Rydberg blockade on a 25-site patch of the square lattice, at detuning Δ = 2

25 atoms sit on a square grid of spacing 1:
  1  2  3  4  5
  6  7  8  9 10
 11 12 13 14 15
 16 17 18 19 20
 21 22 23 24 25
A radius of 1.6 blockades 72 pairs. No such pair may be doubly excited. In units of half the Rabi frequency, H = −Σ σˣᵢ − Δk on the allowed configurations, where k counts excited atoms and Δ = 2. Bound the lowest energy E₀.

Bounds, including those on Hψ/ψ, ⟨k⟩ and the cliques' levels, are rounded outwards (lower ones down, upper ones up). Widths come from the printed bounds.

Keeping the blockade only inside the cliques {1}, {2,3,8}, {4,5,9,10}, {6,7,11,12}, {13}, {14,15,20}, {16,17,21,22}, {18,19,23,24}, {25} enlarges the space, which can only lower the energy. Each clique is then a superatom whose drive grows as √size, with lowest level −(2 + √(4 + 4×4))/2 > −3.237, −(2 + √(4 + 4×3))/2 = −3 and −(2 + √(4 + 4×1))/2 > −2.415, so E₀ ≥ −4×3.237 − 2×3 − 3×2.415 = −26.193.

Off-diagonal elements are ≤ 0, so E₀ ≥ min Hψ/ψ for any ψ > 0 (Barta). The N(k) configurations with k excitations leave at most F(k) atoms free to be excited. Take ψ = 1.06ᵏ. Then Hψ/ψ (last column) is lowest for an excited set that leaves the most free:
k | N | such a set | its free atoms | F | −k/1.06 − 2k − 1.06F ≥
0 | 1 | {} | {1…25} | 25 | −26.5
1 | 25 | {1} | {3,4,5,8…25} | 21 | −25.21
2 | 228 | {1,3} | {5,10…25} | 17 | −23.91
3 | 964 | {1,3,5} | {11…25} | 15 | −24.74
4 | 1987 | {1,3,5,11} | {13,14,15,18…25} | 11 | −23.44
5 | 1974 | {1,3,5,11,21} | {13,14,15,18,19,20,23,24,25} | 9 | −24.26
6 | 978 | {1,3,5,11,13,15} | {21…25} | 5 | −22.97
7 | 242 | {1,3,5,11,13,15,21} | {23,24,25} | 3 | −23.79
8 | 27 | {1,3,5,11,13,15,21,23} | {25} | 1 | −24.61
9 | 1 | {1,3,5,11,13,15,21,23,25} | {} | 0 | −26.5
So this ψ gives E₀ ≥ −26.50. From above, ψ = 4.2ᵏ weights the rows by N×17.64ᵏ, mostly k = 6 (5.1%), k = 7 (22.2%), k = 8 (43.6%) and k = 9 (28.5%). The unrounded weights give ⟨k⟩ ≥ 7.942, so E₀ ≤ −(2 + 2/4.2)⟨k⟩ ≤ −19.66.

Now let ψ be any function of k. Barta gives E₀ ≥ −23.8 if every ratio r(k) = ψ(k+1)/ψ(k) has F(k)r(k) ≤ 23.8 − 2k − k/r(k−1). Rounding each down:
  r(0) = 23.8/25 → 0.952
  r(1) = (23.8 − 2 − 1/0.952)/21 → 0.988
  r(2) = (23.8 − 4 − 2/0.988)/17 → 1.045
  r(3) = (23.8 − 6 − 3/1.045)/15 → 0.995
  r(4) = (23.8 − 8 − 4/0.995)/11 → 1.07
  r(5) = (23.8 − 10 − 5/1.07)/9 → 1.014
  r(6) = (23.8 − 12 − 6/1.014)/5 → 1.176
  r(7) = (23.8 − 14 − 7/1.176)/3 → 1.282
  r(8) = (23.8 − 16 − 8/1.282)/1 → 1.559
and finally 23.8 − 18 − 9/1.559 ≈ 0.027 ≥ 0. This is a tridiagonal eigenproblem with squared off-diagonals (k+1)F(k) = 25, 42, 51, 60, 55, 54, 35, 24, 9. Rayleigh's upper bound replaces F(k) by its mean (k+1)N(k+1)/N(k), giving 25, 2²×228/25 ≈ 36.5, 3²×964/228 ≈ 38.1, 4²×1987/964 ≈ 33.0, 5²×1974/1987 ≈ 24.8, 6²×978/1974 ≈ 17.8, 7²×242/978 ≈ 12.1, 8²×27/242 ≈ 7.14, 9²×1/27 ≈ 3.00.

Or each excited atom brings its own factor:
atoms | neighbours | factor | true occupation ≈
1, 5, 21, 25 | 1: {2,6,7} | 1.74 | 0.83
2, 4, 6, 10, 16, 20, 22, 24 | 2: {1,3,6,7,8} | 0.54 | 0.004
3, 11, 15, 23 | 3: {2,4,7,8,9} | 1.74 | 0.83
7, 9, 17, 19 | 7: {1,2,3,6,8,11,12,13} | 0.26 | <0.0001
8, 12, 14, 18 | 8: {2,3,4,7,9,12,13,14} | 0.54 | 0.004
13 | 13: {7,8,9,12,14,17,18,19} | 1.74 | 0.82
Of the 6427 configurations, none is worse than the first of these three:
  {7,9,17,19} excited, none free: −8 − 4/0.26 ≥ −23.385
  {6,8,10,17,19} excited, none free: −10 − 3/0.54 − 2/0.26 ≥ −23.248
  none excited, all free: −9×1.74 − 12×0.54 − 4×0.26 ≥ −23.180
So E₀ ≥ −23.385, against −26.50 with one factor.

Barta's and Rayleigh's bounds, each optimized separately, with parameters counted after symmetry and widths relative to the 3.8367 that driving provably gains below −18:
  ψ(k), from the two tridiagonal eigenvalues (9 parameters): [−23.7966, −19.7707], 105%
  a factor per excited atom (6 parameters): [−23.1696, −21.8301], 35%
  × a function of k (14 parameters): [−22.2929, −21.8320], 12%
  × a factor per free atom (19 parameters, 0.2 s): [−21.8861, −21.8364], 1.3%
  × pair factors at distance 2 in the blockade graph (33 parameters, 0.4 s): [−21.8570, −21.8365], 0.53%
  eigenvector (all 6427 configurations): [−21.8368, −21.8367]

Eigenvectors also give E₀ ≥ −19.9983 at Δ = 1.75 and −23.7454 at 2.25. By concavity in Δ, the ground state's ⟨k⟩ lies between 4(21.8367 − 19.9983) = 7.3536 and 4(23.7454 − 21.8367) = 7.6348.